Is the CCSD density matrix that of any state? Fulminic acid (HCNO) with N–O at 1.7 Å, (10e, 8o)

The model geometry is linear, with these bond lengths in Å: C–N 1.16; N–O 1.19; C–H 1.07. From there N–O is set to 1.7 Å, the pieces moving rigidly. H is the Coulomb Hamiltonian of 10 electrons in the 8 natural orbitals of a ¹A₁ CASSCF/cc-pVDZ solution, with 6 inner orbitals (6 a₁) kept full. This finite model is defined by its integrals in double precision, and its lower bounds say nothing about the continuum.

Orbitals (C2v labels; main atomic weights):
1 (b₁), 2 (b₂): O 2pπ
3 (a₁): σ(N–O); N 2p 37%, N 2s 32%, O 2p 24%
4 (b₁), 5 (b₂): π(C–N); N 2p 54%, C 2p 46%
6 (b₁), 7 (b₂): π*(C–N); C 2p 53%, N 2p 44%
8 (a₁): σ*(N–O); O 2p 72%, N 2p 12%

The determinant Φ with occupations |22222000⟩ lies at −167.5678 hartree. E is H's lowest singlet eigenvalue, in millihartree (mEh) from there, and −E will be called the correlation energy. Which positivity conditions do the CCSD moments break, and does that take the CCSD energy below E?

Energy bounds are rounded outwards (lower ones down, upper ones up), and the Hartree–Fock, MP2, CCSD and CCSD(T) energies towards E. The bounds' gaps, and the percentages that follow, come from the printed numbers.

⟨H⟩ is linear in the one- and two-electron density matrices (the moments), so its minimum under conditions that every state obeys is a lower bound, here certified in interval arithmetic. The minimizing moments are called the optimum. With annihilators a, occupations n = a†a and their total N, ⟨B†B⟩ ≥ 0 for any linear combination B of monomials aa (D), a†a† (Q) or a†a (G). For aaa (T1) or a†aa (T2), the three-electron terms cancel in ⟨B†B + BB†⟩ ≥ 0. The moments are spin-invariant, and obey the sum rules ⟨X(N − 10)⟩ = ⟨XS_z⟩ = 0 for X = 1 or a†a.

Full CI (326 ¹A₁ functions) gives a state Ψ with the leading weights |22222000⟩ 0.901, |22211110⟩ 0.022, |22202200⟩ 0.017, |22220020⟩ 0.017, |22022002⟩ 0.013, |12122101⟩ 0.0049. Ψ proves E ≤ −135.489 and is numerically exact, so a lower bound's gap to that is its own slack. MP2, CCSD (iterated from the CISD amplitudes) and CCSD(T) are floating-point values for the same H, on the restricted Hartree–Fock solution that Φ relaxes to. Its HOMO–LUMO gap is 0.72 hartree. In mEh from Φ, it lies at −4.147, MP2 at −113.255, CCSD at −132.613 and CCSD(T) at −133.908.

The CCSD moments are symmetrized matrix elements between its left (Λ) and right states. They obey the sum rules and give its energy, but since the two states differ, squares need not be positive. Like the optima, they are uncertified. In this selection, n with no arrow counts both spins, and S is an orbital's spin.
rounded mean of | Ψ | CCSD | DQG+T1+T2 | DQG
n₁, n₂ | 1.989 | 1.990 | 1.987 | 1.973
n₃ | 1.949 | 1.952 | 1.946 | 1.927
n₄, n₅ | 1.933 | 1.937 | 1.930 | 1.923
n₆, n₇ | 0.075 | 0.070 | 0.079 | 0.094
n₈ | 0.058 | 0.054 | 0.061 | 0.092
a†₆↑a†₆↓a₄↓a₄↑ | −0.133 | −0.132 | −0.135 | −0.146
a†₈↑a†₈↓a₃↓a₃↑ | −0.115 | −0.114 | −0.116 | −0.137
a†₈↑a†₈↓a₁↓a₁↑ | −0.048 | −0.048 | −0.049 | −0.057
S₄·S₆ | −0.015 | −0.014 | −0.015 | −0.016
S₃·S₈ | −0.010 | −0.008 | −0.009 | −0.017

An eigenvalue is the least value of a condition's mean square over B with coefficients of norm 1. For the CCSD moments:
condition | eigenvalue | its operator B
D | −0.00021 | 0.70 a₆↓a₆↑ − 0.70 a₇↓a₇↑ + …
Q | −0.00032 | 0.70 a†₄↑a†₄↓ − 0.70 a†₅↑a†₅↓ + …
G | −0.00023 | 0.73 a†₃↑a₈↓ − 0.48 a†₄↑a₆↓ − 0.48 a†₅↑a₇↓ + …
T1 | −0.00013 | 0.55 a₈↓a₆↑a₁↑ + 0.55 a₈↓a₇↑a₂↑ − 0.36 a₈↑a₆↓a₁↑ − 0.36 a₈↑a₇↓a₂↑ − 0.19 a₈↓a₈↑a₃↑ + …
T2 | −0.00019 | 0.39 n₅↑a₇↑ − 0.35 a†₄↑a₆↑a₅↑ − 0.33 n₇↓a₇↑ + 0.21 a†₃↑a₈↑a₂↑ − 0.20 n₂↓a₇↑ + …

CCSD violates D, for example on orbitals 4, 5 [π(C–N)] and 6, 7 [π*(C–N)]. Take B₁ = a₅↓a₄↑, B₂ = a₅↑a₄↓ and B₃ = a₇↓a₆↑.
rounded mean of | Ψ | CCSD
B₁†B₁ = n₄↑n₅↓ | 0.94327 | 0.94508
B₂†B₂ = n₄↓n₅↑ | 0.94327 | 0.94508
B₃†B₃ = n₆↑n₇↓ | 0.01057 | 0.00827
B₁†B₂ = a†₄↑a†₅↓a₅↑a₄↓ | −0.00512 | −0.00539
B₁†B₃ = a†₄↑a†₅↓a₇↓a₆↑ | −0.08584 | −0.08317
B₂†B₃ = a†₄↓a†₅↑a₇↓a₆↑ | 0.03048 | 0.03131
For B = 3B₁ − B₂ + 33B₃, the last column gives ⟨B†B⟩ = 9×0.94508 + 0.94508 + 1089×0.00827 + 6×0.00539 − 198×0.08317 − 66×0.03131 = −0.04495, against 1.96615 in Ψ.

CCSD violates Q, for example on orbitals 4, 5 [π(C–N)] and 6 [π*(C–N)]. Take B₁ = a†₆↑a†₆↓, B₂ = a†₅↑a†₅↓ and B₃ = a†₄↑a†₄↓.
rounded mean of | Ψ | CCSD
B₁†B₁ = (1−n₆↑)(1−n₆↓) = 1 − n₆↑ − n₆↓ + n₆↑n₆↓ | 0.94615 | 0.94948
B₂†B₂ = (1−n₅↑)(1−n₅↓) = 1 − n₅↑ − n₅↓ + n₅↑n₅↓ | 0.01971 | 0.01829
B₃†B₃ = (1−n₄↑)(1−n₄↓) = 1 − n₄↑ − n₄↓ + n₄↑n₄↓ | 0.01971 | 0.01829
B₁†B₂ = a₆↓a₆↑a†₅↑a†₅↓ = a†₅↑a†₅↓a₆↓a₆↑ | −0.01703 | −0.01722
B₁†B₃ = a₆↓a₆↑a†₄↑a†₄↓ = a†₄↑a†₄↓a₆↓a₆↑ | −0.13335 | −0.13169
B₂†B₃ = a₅↓a₅↑a†₄↑a†₄↓ = a†₄↑a†₄↓a₅↓a₅↑ | 0.00450 | 0.00472
For B = B₁ − B₂ + 7B₃, the last column gives ⟨B†B⟩ = 0.94948 + 0.01829 + 49×0.01829 + 2×0.01722 − 14×0.13169 − 14×0.00472 = −0.01132, against 0.03581 in Ψ.

CCSD violates G, for example on orbitals 4, 5 [π(C–N)] and 6, 7 [π*(C–N)]. Take B₁ = a†₇↑a₄↓, B₂ = a†₆↑a₅↓ and B₃ = a†₄↑a₇↓.
rounded mean of | Ψ | CCSD
B₁†B₁ = n₄↓(1−n₇↑) = n₄↓ − n₄↓n₇↑ | 0.93883 | 0.94112
B₂†B₂ = n₅↓(1−n₆↑) = n₅↓ − n₅↓n₆↑ | 0.93883 | 0.94112
B₃†B₃ = (1−n₄↑)n₇↓ = n₇↓ − n₄↑n₇↓ | 0.00963 | 0.00750
B₁†B₂ = a†₄↓a₇↑a†₆↑a₅↓ = −a†₄↓a†₆↑a₇↑a₅↓ | 0.00285 | 0.00297
B₁†B₃ = a†₄↓a₇↑a†₄↑a₇↓ = −a†₄↑a†₄↓a₇↓a₇↑ | 0.01703 | 0.01722
B₂†B₃ = a†₅↓a₆↑a†₄↑a₇↓ = −a†₄↑a†₅↓a₇↓a₆↑ | 0.08584 | 0.08317
For B = B₁ + 4B₂ − 43B₃, the last column gives ⟨B†B⟩ = 0.94112 + 16×0.94112 + 1849×0.00750 + 8×0.00297 − 86×0.01722 − 344×0.08317 = −0.20110, against 2.79524 in Ψ.

CCSD violates T1, for example on orbitals 1 [O 2pπ], 3 [σ(N–O)], 4 [π(C–N)], 6 [π*(C–N)] and 8 [σ*(N–O)]. Take B₁ = a₄↑a₃↓a₁↑, B₂ = a₄↓a₃↑a₁↑ and B₃ = a₈↓a₆↑a₁↑ (braces are anticommutators).
rounded mean of | Ψ | CCSD
{B₁†, B₁} = n₁↑n₃↓n₄↑ + (1−n₁↑)(1−n₃↓)(1−n₄↑) = 1 − n₁↑ − n₃↓ − n₄↑ + n₁↑n₃↓ + n₁↑n₄↑ + n₃↓n₄↑ | 0.94010 | 0.94309
{B₂†, B₂} = n₁↑n₃↑n₄↓ + (1−n₁↑)(1−n₃↑)(1−n₄↓) | 0.93987 | 0.94281
{B₃†, B₃} = n₁↑n₆↑n₈↓ + (1−n₁↑)(1−n₆↑)(1−n₈↓) | 0.00328 | 0.00222
{B₁†, B₂} = [n₁↑ + (1−n₁↑)]a†₃↓a†₄↑a₄↓a₃↑ = a†₃↓a†₄↑a₄↓a₃↑ | −0.00217 | −0.00214
{B₁†, B₃} = [n₁↑ + (1−n₁↑)]a†₃↓a†₄↑a₈↓a₆↑ = a†₃↓a†₄↑a₈↓a₆↑ | 0.03797 | 0.03632
{B₂†, B₃} = [n₁↑ + (1−n₁↑)]a†₃↑a†₄↓a₈↓a₆↑ = a†₃↑a†₄↓a₈↓a₆↑ | −0.02846 | −0.02856
For B = 3B₁ − 2B₂ − 73B₃, the last column gives ⟨B†B + BB†⟩ = 9×0.94309 + 4×0.94281 + 5329×0.00222 + 12×0.00214 − 438×0.03632 − 292×0.02856 = −0.13257, against 4.78436 in Ψ.

The lower bounds L are:
conditions | L | gap over −E | seconds
DQ | −974.784 | 619% | 0.08
DQG | −154.462 | 14% | 0.1
DQG+T1 | −146.763 | 8.3% | 0.3
DQG+T1+T2 | −137.362 | 1.4% | 1.9
Each comes with an identity ⟨H⟩ − L = a sum of squares, which holds for any moments that obey the sum rules. Split by condition, the certificates found give, in mEh:
certificate | moments | D | Q | G | T1 | T2 | rounding | ⟨H⟩ − L
DQ | Ψ | 24.998 | 814.296 | – | – | – | 0.001 | 839.295
DQ | CCSD | 22.170 | 820.002 | – | – | – | −0.001 | 842.171
DQG | Ψ | 0.530 | 3.566 | 14.876 | – | – | 0.001 | 18.973
DQG | CCSD | 0.448 | 3.545 | 17.857 | – | – | −0.001 | 21.849
DQG+T1 | Ψ | 0.000 | 2.542 | 5.807 | 2.924 | – | 0.001 | 11.274
DQG+T1 | CCSD | 0.000 | 1.763 | 9.735 | 2.653 | – | −0.001 | 14.150
DQG+T1+T2 | Ψ | 0.000 | 0.022 | 0.592 | 0.031 | 1.228 | 0.000 | 1.873
DQG+T1+T2 | CCSD | 0.000 | 0.084 | 1.961 | 0.030 | 2.674 | 0.000 | 4.749

CCSD is at least 2.876 mEh above E (about 2.1% of −E), although no state has its moments. CCSD(T) is at least 1.581 mEh above E (about 1.2% of −E). MP2 is at least 22.234 mEh above E (about 16% of −E).